Do the charges −1, −1 and 1 bind at masses 1, 2/3 and 1/4?

In the 3D continuum (ħ = 1), three particles with masses 1, 2/3 and 1/4 and charges −1, −1 and 1 have
H = p₁²/2 + 3p₂²/4 + 2p₃² + 1/r₁₂ − 1/r₁₃ − 1/r₂₃.
E is the bottom of the spectrum at zero total momentum.

Final and intermediate bounds are rounded outwards (lower ones down, upper ones up), with their coefficients rounded in the safe direction. Percentages come from the printed numbers.

1. The threshold. The atom 13 has reduced mass 0.2 and energy −0.1 and the atom 23 has reduced mass 2/11 and energy −1/11, so binding means E < −0.1.

2. One exponential. Any state's mean energy bounds E from above. Put r₁₂ = x + y, r₁₃ = x + z, r₂₃ = y + z, with volume r₁₂r₁₃r₂₃ dx dy dz. For the weight exp(−αx − βy − γz), let Π = αβγ. In units of 1/Π³, the overlap (the integral of 1) is 2(α + β + γ)(αβ + αγ + βγ) − 4Π, and the integral of 1/r₁₂ is 2α²β² + (α + β + γ)Π. By parts, ψ = e^(−F) has ⟨p²⟩ = ⟨∇²F⟩/2. Between two exponentials with exponents a, b and a′, b′ at a particle, its p² gives (a + b)(a′ + b′) − (ab′ + a′b)(1 − cos θ), with θ the angle there, and the integral of 1 − cos θ₁ is 4α²(β + γ). Take ψ = exp(−r₁₂/2 − 13r₁₃/2).
ψ² has (α, β, γ) = (14, 1, 13), Π = 182 and overlap 2·28·209 − 4·182 = 10976. 1/r₁₂ gives 2·14² + 5096 = 5488, 1/r₁₃ gives 2·182² + 5096 = 71344 and 1/r₂₃ gives 2·13² + 5096 = 5434.
Then p₁² gives (1/2)·5488 + (13/2)·71344 = 466480, p₂² gives (1/2)·5488 = 2744 and p₃² gives (13/2)·71344 = 463736. The kinetic energy is (1/2)·466480 + (3/4)·2744 + 2·463736 = 1162770 and the net attraction is −5488 + 71344 + 5434 = 71290.
Multiplying the exponents by λ gives ⟨H⟩ ≤ 105.94λ² − 6.4950λ. At λ ≈ 0.03065, E ≤ −6.4950²/(4·105.94) ≤ −0.09954. That is 0.46% above −0.1.

3. Two exponentials. Take ψ = φ + 0.8χ, with φ = exp(r₁₂ − 6r₁₃ − 11r₂₃) and χ = exp(−r₁₂ − 11r₁₃ − r₂₃).
φ² has (α, β, γ) = (10, 20, 34), Π = 6800 and overlap 2·64·1220 − 4·6800 = 128960. 1/r₁₂ gives 2·200² + 435200 = 515200, 1/r₁₃ gives 2·340² + 435200 = 666400 and 1/r₂₃ gives 2·680² + 435200 = 1360000.
Then p₁² gives −515200 + 6·666400 = 3483200, p₂² gives −515200 + 11·1360000 = 14444800 and p₃² gives 6·666400 + 11·1360000 = 18958400. The kinetic energy is (1/2)·3483200 + (3/4)·14444800 + 2·18958400 = 50492000 and the net attraction is −515200 + 666400 + 1360000 = 1511200.
φχ has (α, β, γ) = (17, 12, 29), Π = 5916 and overlap 2·58·1045 − 4·5916 = 97556. 1/r₁₂ gives 2·204² + 343128 = 426360, 1/r₁₃ gives 2·493² + 343128 = 829226 and 1/r₂₃ gives 2·348² + 343128 = 585336. The three 1 − cos θ give 47396, 26496 and 97556.
Then p₁² gives 60·97556 + 5·47396 = 6090340, p₂² gives 20·97556 − 10·26496 = 1686160 and p₃² gives 204·97556 − 127·97556 = 7511812. The kinetic energy is (1/2)·6090340 + (3/4)·1686160 + 2·7511812 = 19333414 and the net attraction is −426360 + 829226 + 585336 = 988202.
χ² has (α, β, γ) = (24, 4, 24), Π = 2304 and overlap 2·52·768 − 4·2304 = 70656. 1/r₁₂ gives 2·96² + 119808 = 138240, 1/r₁₃ gives 2·576² + 119808 = 783360 and 1/r₂₃ gives 2·96² + 119808 = 138240.
Then p₁² gives 138240 + 11·783360 = 8755200, p₂² gives 138240 + 138240 = 276480 and p₃² gives 11·783360 + 138240 = 8755200. The kinetic energy is (1/2)·8755200 + (3/4)·276480 + 2·8755200 = 22095360 and the net attraction is −138240 + 783360 + 138240 = 783360.
Relative to φ², the other two have the weights 1.6·(100/87)³ ≈ 2.429754 and 0.64·(425/144)³ ≈ 16.45354. The sums are about 1528540 for the norm, 461014000 for the kinetic energy and 16801300 for the attraction.
Multiplying the exponents by λ gives ⟨H⟩ ≤ 301.605λ² − 10.9917λ. At λ ≈ 0.01822, E ≤ −10.9917²/(4·301.605) ≤ −0.10014.

Result: E ≤ −0.10014. The system is bound by at least 0.10014 − 0.1 = 0.00014, or about 0.14% of the atom's binding energy, which step 2's state missed. A large basis gives −0.10290 (uncertified), so the proof finds about 4.8% of the binding.
Step 3's state has ⟨1/r₁₂⟩ ≤ 0.0457, ⟨1/r₁₃⟩ ≈ 0.186 and ⟨1/r₂₃⟩ ≈ 0.0603. So it stays below −0.1 while the coefficient of 1/r₁₂ is under 1 + 0.00014/0.0457 ≥ 1.0030.

Second case. Three particles with masses 1, 2/3 and 1/4 and charges −1, −1.05 and 1 have
H = p₁²/2 + 3p₂²/4 + 2p₃² + 1.05/r₁₂ − 1/r₁₃ − 1.05/r₂₃.

1. The threshold. The atom 13 has reduced mass 0.2 and energy −0.1 and the atom 23 has reduced mass 2/11 and energy −441/4400, so binding means E < −441/4400 ≈ −0.10023. Far away, particle 1 feels 1/(20r), so any binding has to come from short distances.

2. One exponential. Take ψ = exp(−r₁₂/2 − 13r₁₃/2).
ψ² has (α, β, γ) = (14, 1, 13), Π = 182 and overlap 2·28·209 − 4·182 = 10976. 1/r₁₂ gives 2·14² + 5096 = 5488, 1/r₁₃ gives 2·182² + 5096 = 71344 and 1/r₂₃ gives 2·13² + 5096 = 5434.
Then p₁² gives (1/2)·5488 + (13/2)·71344 = 466480, p₂² gives (1/2)·5488 = 2744 and p₃² gives (13/2)·71344 = 463736. The kinetic energy is (1/2)·466480 + (3/4)·2744 + 2·463736 = 1162770 and the net attraction is −1.05·5488 + 71344 + 1.05·5434 = 71287.3.
Multiplying the exponents by λ gives ⟨H⟩ ≤ 105.94λ² − 6.4948λ. At λ ≈ 0.03065, E ≤ −6.4948²/(4·105.94) ≤ −0.09954. That is 0.69% above −441/4400.

3. Two exponentials. Take ψ = φ + 0.8χ, with φ = exp(−3r₁₃ − 10r₂₃) and χ = exp(−r₁₂ − 10r₁₃ − r₂₃).
φ² has (α, β, γ) = (6, 20, 26), Π = 3120 and overlap 2·52·796 − 4·3120 = 70304. 1/r₁₂ gives 2·120² + 162240 = 191040, 1/r₁₃ gives 2·156² + 162240 = 210912 and 1/r₂₃ gives 2·520² + 162240 = 703040.
Then p₁² gives 3·210912 = 632736, p₂² gives 10·703040 = 7030400 and p₃² gives 3·210912 + 10·703040 = 7663136. The kinetic energy is (1/2)·632736 + (3/4)·7030400 + 2·7663136 = 20915440 and the net attraction is −1.05·191040 + 210912 + 1.05·703040 = 748512.
φχ has (α, β, γ) = (14, 12, 24), Π = 4032 and overlap 2·50·792 − 4·4032 = 63072. 1/r₁₂ gives 2·168² + 201600 = 258048, 1/r₁₃ gives 2·336² + 201600 = 427392 and 1/r₂₃ gives 2·288² + 201600 = 367488. The three 1 − cos θ give 28224, 21888 and 59904.
Then p₁² gives 33·63072 − 3·28224 = 1996704, p₂² gives 20·63072 − 10·21888 = 1042560 and p₃² gives 143·63072 − 103·59904 = 2849184. The kinetic energy is (1/2)·1996704 + (3/4)·1042560 + 2·2849184 = 7478640 and the net attraction is −1.05·258048 + 427392 + 1.05·367488 = 542304.
χ² has (α, β, γ) = (22, 4, 22), Π = 1936 and overlap 2·48·660 − 4·1936 = 55616. 1/r₁₂ gives 2·88² + 92928 = 108416, 1/r₁₃ gives 2·484² + 92928 = 561440 and 1/r₂₃ gives 2·88² + 92928 = 108416.
Then p₁² gives 108416 + 10·561440 = 5722816, p₂² gives 108416 + 108416 = 216832 and p₃² gives 10·561440 + 108416 = 5722816. The kinetic energy is (1/2)·5722816 + (3/4)·216832 + 2·5722816 = 14469664 and the net attraction is −1.05·108416 + 561440 + 1.05·108416 = 561440.
Relative to φ², the other two have the weights 1.6·(65/84)³ ≈ 0.74134813 and 0.64·(195/121)³ ≈ 2.6787223. The sums are about 266042.1 for the norm, 65219930 for the kinetic energy and 2654490 for the attraction.
Multiplying the exponents by λ gives ⟨H⟩ ≤ 245.149λ² − 9.97770λ. At λ ≈ 0.02035, E ≤ −9.97770²/(4·245.149) ≤ −0.10152.

Result: E ≤ −0.10152. The system is bound by at least 0.10152 − 441/4400 ≥ 0.00129, or about 1.3% of the atom's binding energy, which step 2's state missed. A large basis gives −0.10540 (uncertified), so the proof finds about 25% of the binding.
Step 3's state has ⟨1/r₁₂⟩ ≤ 0.0515, ⟨1/r₁₃⟩ ≈ 0.155 and ⟨1/r₂₃⟩ ≈ 0.0968. So it stays below −441/4400 while the coefficient of 1/r₁₂ is under 1.05 + 0.00129/0.0515 ≥ 1.075.